Density-matrix bounds for HBB as the B1–B2 bond stretches, (5e, 7o)

The model geometry is Cs, with these bond lengths in Å: B1–B2 1.65; B2–H 1.20. Angle: H–B2–B1 146°. From there B1–B2 is set to r = 1.4, 1.65, 2, 2.4, 2.8, 3.3 and 4.1 Å, the pieces moving rigidly. At each point H is the Coulomb Hamiltonian of 5 electrons in the 7 natural orbitals of a ²A″ CASSCF/cc-pVDZ solution, with 3 inner orbitals (3 a′) kept full. This finite model is defined by its integrals in double precision, and its lower bounds say nothing about the continuum.

Orbitals at 1.65 Å (Cs labels; main atomic weights):
1 (a′): σ(B1–B2); B1 2s 36%, B2 2p 25%, B2 2s 24%
2 (a′): nonbonding; B1 2p 39%, B1 2s 37%
3 (a″): π(B1–B2); B1 2p 51%, B2 2p 49%
4 (a′): in-plane π(B1–B2); B2 2p 47%, B1 2p 44%
5 (a″): π*(B1–B2); B2 2p 49%, B1 2p 48%
6 (a′): in-plane π*(B1–B2); B1 2p 73%, B2 2p 17%
7 (a′): σ*(B1–B2); B2 2p 27%, B1 2p 24%, B2 2s 24%

E(r) is H's lowest doublet eigenvalue, in millihartree (mEh) from −49.709 hartree. The correlation energy will mean its depth below Φ, the high-spin determinant of these orbitals with most weight in that state. How do the lower bounds hold up along this path, and what do they prove about its shape?

Energy bounds are rounded outwards (lower ones down, upper ones up). The gaps and percentages that follow come from the printed numbers.

⟨H⟩ is linear in the one- and two-electron density matrices (the moments), so its minimum under conditions that every state obeys is a lower bound, here certified in interval arithmetic. The minimizing moments are called the optimum. With annihilators a, occupations n = a†a and their total N, ⟨B†B⟩ ≥ 0 for any linear combination B of monomials aa (D), a†a† (Q) or a†a (G). For aaa (T1) or a†aa (T2), the three-electron terms cancel in ⟨B†B + BB†⟩ ≥ 0. With S_z = S = 1/2, the sum rules are ⟨X(N↑ − 3)⟩ = ⟨X(N↓ − 2)⟩ = ⟨XS₊⟩ = 0 for X = 1 or a†a.

Full CI gives the trial state Ψ (²A″), which is numerically exact, so the gaps below are the lower bounds' own slack.
r | natural occupations | weight of Φ | correlation energy | E ≤
1.4 Å | 1.97 1.54 0.98 0.44 0.03 0.03 0.01 | 0.73 | 96.1 | −60.708
1.65 Å | 1.96 1.71 0.97 0.24 0.06 0.04 0.02 | 0.82 | 92.1 | −92.161
2 Å | 1.94 1.82 0.97 0.12 0.07 0.06 0.02 | 0.86 | 86.4 | −73.256
2.4 Å | 1.92 1.81 0.95 0.13 0.10 0.06 0.03 | 0.84 | 95.2 | −37.302
2.8 Å | 1.90 1.84 0.99 0.09 0.07 0.06 0.05 | 0.87 | 74.8 | −17.951
3.3 Å | 1.90 1.85 1.00 0.07 0.07 0.06 0.05 | 0.88 | 73.3 | −16.169
4.1 Å | 1.89 1.85 1.00 0.07 0.07 0.05 0.05 | 0.88 | 73.5 | −15.712

Lower bounds, with each gap as a share of the correlation energy:
r | DQ | DQG | DQG+T1 | DQG+T1+T2
1.4 Å | −287 (235%) | −76.11 (16%) | −71.27 (11%) | −61.323 (0.64%)
1.65 Å | −379 (311%) | −109.36 (19%) | −104.10 (13%) | −93.047 (0.96%)
2 Å | −434 (418%) | −91.17 (21%) | −85.06 (14%) | −74.160 (1.0%)
2.4 Å | −482 (467%) | −56.90 (21%) | −50.00 (13%) | −38.390 (1.1%)
2.8 Å | −511 (659%) | −29.73 (16%) | −24.91 (9.3%) | −18.338 (0.52%)
3.3 Å | −569 (754%) | −20.16 (5.4%) | −17.822 (2.3%) | −16.214 (0.061%)
4.1 Å | −660 (877%) | −17.578 (2.5%) | −15.991 (0.38%) | −15.717 (0.0068%)
mean seconds | 0.3 | 0.5 | 1 | 7.7

Next is the DQG optimum, uncertified. An eigenvalue is the least value of a condition's mean square over B with coefficients of norm 1 (– if above −10⁻⁵). At 1.4 Å, 1.65 Å, 2 Å, 2.4 Å and 2.8 Å another doublet is so close that the optimum may resemble a mixture of states.
r | DQG gap | largest difference from Ψ's occupations | T1 eigenvalue | T2 eigenvalue | gap closed by T1
1.4 Å | 15.402 | 0.095 | −0.014 | −0.021 | 31%
1.65 Å | 17.199 | 0.13 | −0.017 | −0.028 | 31%
2 Å | 17.914 | 0.073 | −0.020 | −0.032 | 34%
2.4 Å | 19.598 | 0.065 | −0.028 | −0.046 | 35%
2.8 Å | 11.779 | 0.090 | −0.024 | −0.042 | 41%
3.3 Å | 3.991 | 0.046 | −0.023 | −0.039 | 59%
4.1 Å | 1.866 | 0.033 | −0.033 | −0.047 | 85%

At 1.65 Å, Ψ has the leading weights |2210000⟩ 0.817, |2012000⟩ 0.092, |2101100⟩ 0.021 (digits are occupations of that point's natural orbitals, in order). The DQG optimum violates T1, for example on orbitals 1 [σ(B1–B2)], 3 [π(B1–B2)] and 5 [π*(B1–B2)]. For B = a₅↑a₃↑a₁↓ (braces are anticommutators), {B†, B} = n₁↓n₃↑n₅↑ + (1−n₁↓)(1−n₃↑)(1−n₅↑) = 1 − n₁↓ − n₃↑ − n₅↑ + n₁↓n₃↑ + n₁↓n₅↑ + n₃↑n₅↑ has the mean 0.009 in Ψ, but −0.009 in that optimum. Alone, this inequality gives E ≥ −109.30, closing 0.3% of the gap.

That optimum also violates T2, for example on orbitals 1 [σ(B1–B2)], 2 [nonbonding], 4 [in-plane π(B1–B2)] and 6 [in-plane π*(B1–B2)]. Take B₁ = a†₁↓a₆↑a₁↑ and B₂ = a†₁↓a₄↑a₂↑.
rounded mean of | Ψ | DQG
{B₁†, B₁} = n₁↑(1−n₁↓)n₆↑ + (1−n₁↑)n₁↓(1−n₆↑) = n₁↓ − n₁↑n₁↓ + n₁↑n₆↑ − n₁↓n₆↑ | 0.011 | 0.012
{B₂†, B₂} = (1−n₁↓)n₂↑n₄↑ + n₁↓(1−n₂↑)(1−n₄↑) | 0.021 | −0.001
{B₁†, B₂} = [(1−n₁↓) + n₁↓]a†₁↑a†₆↑a₄↑a₂↑ = a†₁↑a†₆↑a₄↑a₂↑ | 0.006 | 0.007
The last column's −0.001 for B₂ is already impossible, and the cross term makes it worse. For B = B₁ − 2B₂, ⟨B†B + BB†⟩ = 0.012 − 4×0.001 − 4×0.007 = −0.020, against 0.071 in Ψ. Alone, this 2×2 block gives E ≥ −109.34, closing 0.1% of the gap.

At 2.4 Å, where the DQG gap is largest in mEh, Ψ has the leading weights |2210000⟩ 0.835, |2101100⟩ 0.046, |2012000⟩ 0.025. The DQG optimum violates T1, for example on orbitals 1 [σ(B1–B2)], 2 [nonbonding], 3 [π(B1–B2)], 5 [π*(B1–B2)] and 6 [B1 2p]. Take B₁ = a₆↑a₅↑a₂↓, B₂ = a₆↑a₃↑a₁↓ and B₃ = a₆↑a₅↑a₁↓.
rounded mean of | Ψ | DQG
{B₁†, B₁} = n₂↓n₅↑n₆↑ + (1−n₂↓)(1−n₅↑)(1−n₆↑) = 1 − n₂↓ − n₅↑ − n₆↑ + n₂↓n₅↑ + n₂↓n₆↑ + n₅↑n₆↑ | 0.044 | 0.090
{B₂†, B₂} = n₁↓n₃↑n₆↑ + (1−n₁↓)(1−n₃↑)(1−n₆↑) | 0.023 | 0.033
{B₃†, B₃} = n₁↓n₅↑n₆↑ + (1−n₁↓)(1−n₅↑)(1−n₆↑) | 0.012 | 0.003
{B₁†, B₂} = [n₆↑ + (1−n₆↑)]a†₂↓a†₅↑a₃↑a₁↓ = a†₂↓a†₅↑a₃↑a₁↓ | −0.008 | −0.043
{B₁†, B₃} = [n₅↑n₆↑ − (1−n₅↑)(1−n₆↑)]a†₂↓a₁↓ = −(1 − n₅↑ − n₆↑)a†₂↓a₁↓ | −0.010 | −0.016
{B₂†, B₃} = [n₁↓n₆↑ − (1−n₁↓)(1−n₆↑)]a†₃↑a₅↑ = −(1 − n₁↓ − n₆↑)a†₃↑a₅↑ | −0.001 | −0.007
For B = B₁ + B₂ + 2B₃, the last column gives ⟨B†B + BB†⟩ = 0.090 + 0.033 + 4×0.003 − 2×0.043 − 4×0.016 − 4×0.007 = −0.043, against 0.055 in Ψ. Alone, this 3×3 block gives E ≥ −56.83, closing 0.4% of the gap.

That optimum also violates T2, for example on orbitals 3 [π(B1–B2)] and 5 [π*(B1–B2)]. Take B₁ = a†₅↓a₅↑a₃↑ and B₂ = a†₃↓a₅↑a₃↑.
rounded mean of | Ψ | DQG
{B₁†, B₁} = n₃↑n₅↑(1−n₅↓) + (1−n₃↑)(1−n₅↑)n₅↓ = n₅↓ + n₃↑n₅↑ − n₃↑n₅↓ − n₅↑n₅↓ | 0.017 | 0.008
{B₂†, B₂} = n₃↑(1−n₃↓)n₅↑ + (1−n₃↑)n₃↓(1−n₅↑) | 0.016 | 0.000
{B₁†, B₂} = −[n₃↑n₅↑ − (1−n₃↑)(1−n₅↑)]a†₃↓a₅↓ = (1 − n₃↑ − n₅↑)a†₃↓a₅↓ | −0.005 | −0.013
In the last column B₂ has a mean square of about zero, which by Cauchy–Schwarz leaves no room for such a cross term. For B = B₁ + B₂, ⟨B†B + BB†⟩ = 0.008 + 0.000 − 2×0.013 = −0.018, against 0.023 in Ψ. Alone, this 2×2 block gives E ≥ −56.84, closing 0.3% of the gap.

At 4.1 Å, Ψ has the leading weights |2210000⟩ 0.877, |2010200⟩ 0.034, |2012000⟩ 0.033. The DQG optimum violates T1, for example on orbitals 2 [on B2], 4 [B2 2p], 5 [B2 2pπ] and 7 [B1 2p]. Take B₁ = a₇↑a₅↓a₅↑, B₂ = a₇↑a₄↓a₄↑ and B₃ = a₇↑a₂↓a₂↑.
rounded mean of | Ψ | DQG
{B₁†, B₁} = n₅↑n₅↓n₇↑ + (1−n₅↑)(1−n₅↓)(1−n₇↑) = 1 − n₅↑ − n₅↓ − n₇↑ + n₅↑n₅↓ + n₅↑n₇↑ + n₅↓n₇↑ | 0.939 | 0.962
{B₂†, B₂} = n₄↑n₄↓n₇↑ + (1−n₄↑)(1−n₄↓)(1−n₇↑) | 0.939 | 0.953
{B₃†, B₃} = n₂↑n₂↓n₇↑ + (1−n₂↑)(1−n₂↓)(1−n₇↑) | 0.093 | 0.034
{B₁†, B₂} = [n₇↑ + (1−n₇↑)]a†₅↑a†₅↓a₄↓a₄↑ = a†₅↑a†₅↓a₄↓a₄↑ | 0.036 | 0.036
{B₁†, B₃} = [n₇↑ + (1−n₇↑)]a†₅↑a†₅↓a₂↓a₂↑ = a†₅↑a†₅↓a₂↓a₂↑ | −0.182 | −0.182
{B₂†, B₃} = [n₇↑ + (1−n₇↑)]a†₄↑a†₄↓a₂↓a₂↑ = a†₄↑a†₄↓a₂↓a₂↑ | −0.181 | −0.181
For B = B₁ + B₂ + 4B₃, the last column gives ⟨B†B + BB†⟩ = 0.962 + 0.953 + 16×0.034 + 2×0.036 − 8×0.182 − 8×0.181 = −0.373, against 0.534 in Ψ. Alone, this 3×3 block, the better of two tried, gives E ≥ −17.514, closing 3.4% of the gap.

One point's lower bound and another's upper bound enclose E(4.1 Å) − E(1.65 Å), which the trial energies put at 76.449.
conditions | at least | at most | width over that
DQG | −17.578 − (−92.161) = 74.583 | −15.712 − (−109.36) = 93.648 | 25%
DQG+T1 | −15.991 − (−92.161) = 76.17 | −15.712 − (−104.10) = 88.388 | 16%
DQG+T1+T2 | −15.717 − (−92.161) = 76.444 | −15.712 − (−93.047) = 77.335 | 1.2%
DQG proves that 1.65 Å is the lowest of these points in this orbital space, whereas DQ cannot rule out 1.4 Å, 2 Å, 2.4 Å, 2.8 Å, 3.3 Å or 4.1 Å.